Free energy of a mixed-spin Heisenberg cluster on the Grötzsch graph

Quantum spins a, b, c, d, e, f, g, h, i, j of size 1/2 and k of size 3/2 have H = ΣJ S·S′ = −2 (a·b + a·d + a·g + a·i + b·c + b·f + b·h + c·e + c·g + c·j + d·e + d·f + d·j + e·h + e·i) + f·k + g·k + h·k + i·k + j·k. With ħ and Boltzmann's constant 1, bound F = −T ln Z at T = 2.

Bounds are rounded outwards (lower ones down, upper ones up), and the gaps between them come from the printed numbers.

There are 2¹⁰ × 4 = 4096 states. With X = S(S + 1) = 3/4 and 15/4, the means mₙ of Hⁿ over them are m₁ = 0, m₂ = ΣJ²XX′/3 = (15×4×(3/4)² + 5×(3/4)×(15/4))/3 = 255/16 and, with no triangles, m₃ = −ΣJ³XX′/6 = −(−15×8×(3/4)² + 5×(3/4)×(15/4))/6 = 285/32. Exact integer traces give the next ones as 185205/256, 204645/256, 210565875/4096, 515560815/8192.

Adding angular momenta, −2 b·(a + f + h) ≥ −3/2, −2 d·(a + f + j) ≥ −3/2, −2 a·(g + i) ≥ −1, −2 c·(b + e + g + j) ≥ −2, −2 e·(d + h + i) ≥ −3/2 and k·(f + g + h + i + j) ≥ −21/4, so H ≥ −51/4. Likewise −2 b·(a + f + h) ≤ 5/2, −2 d·(a + f + j) ≤ 5/2, −2 a·(g + i) ≤ 2, −2 c·(b + g + j) ≤ 5/2, −2 e·(c + d + h + i) ≤ 3 and k·(f + g + h + i + j) ≤ 15/4, so H ≤ 65/4.

Z/4096 is the mean over the spectrum of φ(x) = exp(−(1/2)x), whose derivatives alternate in sign. A Gauss, Radau or Lobatto rule replaces the spectrum by a few weighted nodes with the same first K moments. It fixes none, one or both of those two ends as nodes, and the others are the roots of an orthogonal polynomial. By Hermite's remainder it overestimates Z if it has a node at −51/4, and otherwise underestimates it.
K = 2: Radau gives (5/56) φ(−51/4) + (51/56) φ(5/4) ≈ 52.41 + 0.49, so F ≥ −24.573.
   Radau gives (845/896) φ(−51/52) + (51/896) φ(65/4) ≈ 1.540 + 2×10⁻⁵, so F ≤ −17.499.
K = 3: Lobatto gives 0.052859 φ(−51/4) + 0.91954 φ(25/102) + 0.02760 φ(65/4) ≈ 31.0275 + 0.8135 + 8×10⁻⁶, so F ≥ −23.558.
   Gauss, from the roots of 272x² − 152x − 4335, gives 0.53491 φ(−3.7225) + 0.4651 φ(4.281) ≈ 3.440 + 0.055, so F ≤ −19.138.
K = 4: Radau, from the roots of 11152x² − 33184x − 144045, gives 0.016105 φ(−51/4) + 0.6537 φ(−2.402) + 0.3302 φ(5.378) ≈ 9.453 + 2.173 + 0.022, so F ≥ −21.546.
   Radau, from the roots of 52016x² + 73984x − 727935, gives 0.41890 φ(−4.5191) + 0.5740 φ(3.097) + 0.007113 φ(65/4) ≈ 4.013 + 0.122 + 2×10⁻⁶, so F ≤ −19.474.
K = 5: Lobatto, from the roots of x² − 1.130873x − 13.36866, gives 0.01072 φ(−51/4) + 0.55745 φ(−3.1343) + 0.4283 φ(4.265) + 0.003508 φ(65/4) ≈ 6.292 + 2.672 + 0.051 + 1×10⁻⁶, so F ≥ −21.034.
   Gauss, from the roots of x³ − 0.54506x² − 45.089x − 0.21939, gives 0.18372 φ(−6.4453) + 0.64655 φ(−0.004866) + 0.16973 φ(6.995) ≈ 4.6104 + 0.6481 + 0.0051, so F ≤ −19.957.
K = 6: Radau, from the roots of x³ − 4.373x² − 33.70x + 49.23, gives 0.0050181 φ(−51/4) + 0.3205 φ(−4.795) + 0.5647 φ(1.306) + 0.1098 φ(7.863) ≈ 2.946 + 3.524 + 0.294 + 0.002, so F ≥ −20.460.
   Radau, from the roots of x³ + 2.2211x² − 41.154x − 38.930, gives 0.12548 φ(−7.191) + 0.62588 φ(−0.9192) + 0.24735 φ(5.889) + 0.0012890 φ(65/4) ≈ 4.572 + 0.991 + 0.013 + 4×10⁻⁷, so F ≤ −20.072.

Twenty traces took 20 s. Gaps are relative to −T ln 4096 − F, which is 3.62 at the last row's midpoint, and some odd K are skipped.
K | F ≥ | F ≤ | gap
6 | −20.460 | −20.072 | 11%
7 | −20.357 | −20.199 | 4.4%
8 | −20.275 | −20.225 | 1.4%
9 | −20.263 | −20.246 | 0.47%
10 | −20.2546 | −20.2503 | 0.12%
12 | −20.25305 | −20.25279 | 0.0072%
14 | −20.252953 | −20.252942 | 0.00030%
15 | −20.2529492 | −20.2529470 | 6.1×10⁻⁵%
For the lower bound at K = 6, the bond-by-bond floor −55/4 gives −20.543, and the floor −12.26 from a certified diagonalization gives −20.423.

The susceptibility has χT = tr M²e^(−H/T)/Z, with M = ΣSᶻ. The same rules bound that trace, on the spectrum weighted by M², and it is divided by the opposite bound on Z. The mean of M² over all states is ΣX/3 = 15/4, that of M²H is (2/9)ΣJXX′ = −5/8, and higher powers of H give 3845/64, −25/16, 2843235/1024, −317555/2048. With K = 12:
T | F ≥ | F ≤ | χT ≥ | χT ≤
8 | −67.514 | −67.513 | 3.832 | 3.833
4 | −35.163 | −35.162 | 3.937 | 3.938
2 | −20.254 | −20.252 | 4.295 | 4.297
1 | −14.80 | −14.75 | 4.89 | 5.34
1/2 | −13.51 | −13.09 | 2.48 | 11.72